The low levels of LiH₂⁴⁺ as a bent triatomic

Nuclei 1–3, of charges 3, 1, 1, are fixed in the xy plane with R₁₂ = 1.5, R₂₃ = 1.5 and an angle of 150° at 2, which the x axis bisects. An electron in ℝ³, at distances r₁, r₂, r₃ from them, has H = −½Δ − 3/r₁ − 1/r₂ − 1/r₃ in atomic units. Which levels lie below −1.62, and in what order?

Bounds are rounded outwards (lower ones down, upper ones up). Gaps come from the printed bounds, as does the estimate's percentage error, which is rounded down.

The point group is Cs, and no two sites are equivalent. Its 2 symmetry sectors are named here by a function that belongs to each, about the centroid, (s) being the invariant one. The second level of (s) is called 2(s). One s orbital on each of the 3 sites spans 3×(s), and the 9 p orbitals span 6×(s) and 3×(z).

Charge 3 alone has shells at −9/2, −9/8 and −1/2, and the others add −1.01 at its site. First-order perturbation theory within each shell is uncertified, and its states needn't resemble the true ones. Matched to each sector's levels by rank, it puts 1(s) near −5.511, 2(s) near −2.430, 3(s) near −1.951, 1(z) near −1.947, 4(s) near −1.755 and 5(s) near −1.347.

By Birman–Schwinger, the levels below −(1.8)²/2 are as many as the eigenvalues above 1.8 of Σ ZᵢPᵢₙ/n, where Zᵢ is site i's charge and Pᵢₙ projects on its shell n of Sturmians (hydrogen orbitals with exponent 1.8) in the inner product of −½Δ + 1.62. Past shell N, replacing 1/n by 0 can only lower that count, and by 1/(N+1) only raise it. The larger count is finite once 5/(N+1) < 1.8, from N = 2 on. Interval arithmetic gives these numbers of levels in each sector, and of states in all:
N | (s) | (z) | states | time
2 | 2–9 | 0–2 | 2–11 | 8 ms
3 | 3–5 | 1 | 4–6 | 20 ms
4 | 3–5 | 1 | 4–6 | 20 ms
6 | 5 | 1 | 6 | 30 ms
So exactly 6 states, not counting spin, lie below −1.62.

Moving the exponent from 1.8 until a count changes encloses each level E.
level | N=4 (0.1 s) | N=8 (0.5 s) | N=12 (6.9 s) | functions | last gap/(−E)
1(s) | [−5.93, −5.02] | [−5.62, −5.38] | [−5.557, −5.469] | 1092 | 2%
2(s) | [−2.88, −2.67] | [−2.817, −2.779] | [−2.808, −2.793] | 1092 | 0.5%
3(s) | [−2.1, −1.9] | [−2.047, −2.026] | [−2.0420, −2.0369] | 1092 | 0.3%
4(s) | [−1.96, −1.59] | [−1.853, −1.818] | [−1.8444, −1.8352] | 1092 | 0.5%
5(s) | [−1.94, −1.57] | [−1.812, −1.717] | [−1.787, −1.746] | 1092 | 2%
1(z) | [−2.08, −1.88] | [−2.028, −2.008] | [−2.0238, −2.0190] | 858 | 0.2%
Of 5 pairs of levels in different sectors, these columns order 2, 4 and 5. N = 12 proves 1(s) < 2(s) < 3(s) < 1(z) < 4(s) < 5(s).

The first excitation, to 2(s), costs between 2.66 and 2.77. Among the pairs of levels in different sectors that the first-order estimate orders, these bounds confirm 5 and reverse none. The estimate −1.347 for 5(s) is at least 22% too high.

With all lengths times 0.5, N = 12 gives 1(s) in [−6.602, −6.576], 2(s) in [−3.531, −3.519], 3(s) in [−2.5117, −2.5104], 1(z) in [−2.4904, −2.4892], 4(s) in [−2.1610, −2.1523] and 5(s) in [−1.627, −1.614]. So these levels have the same order at both sizes.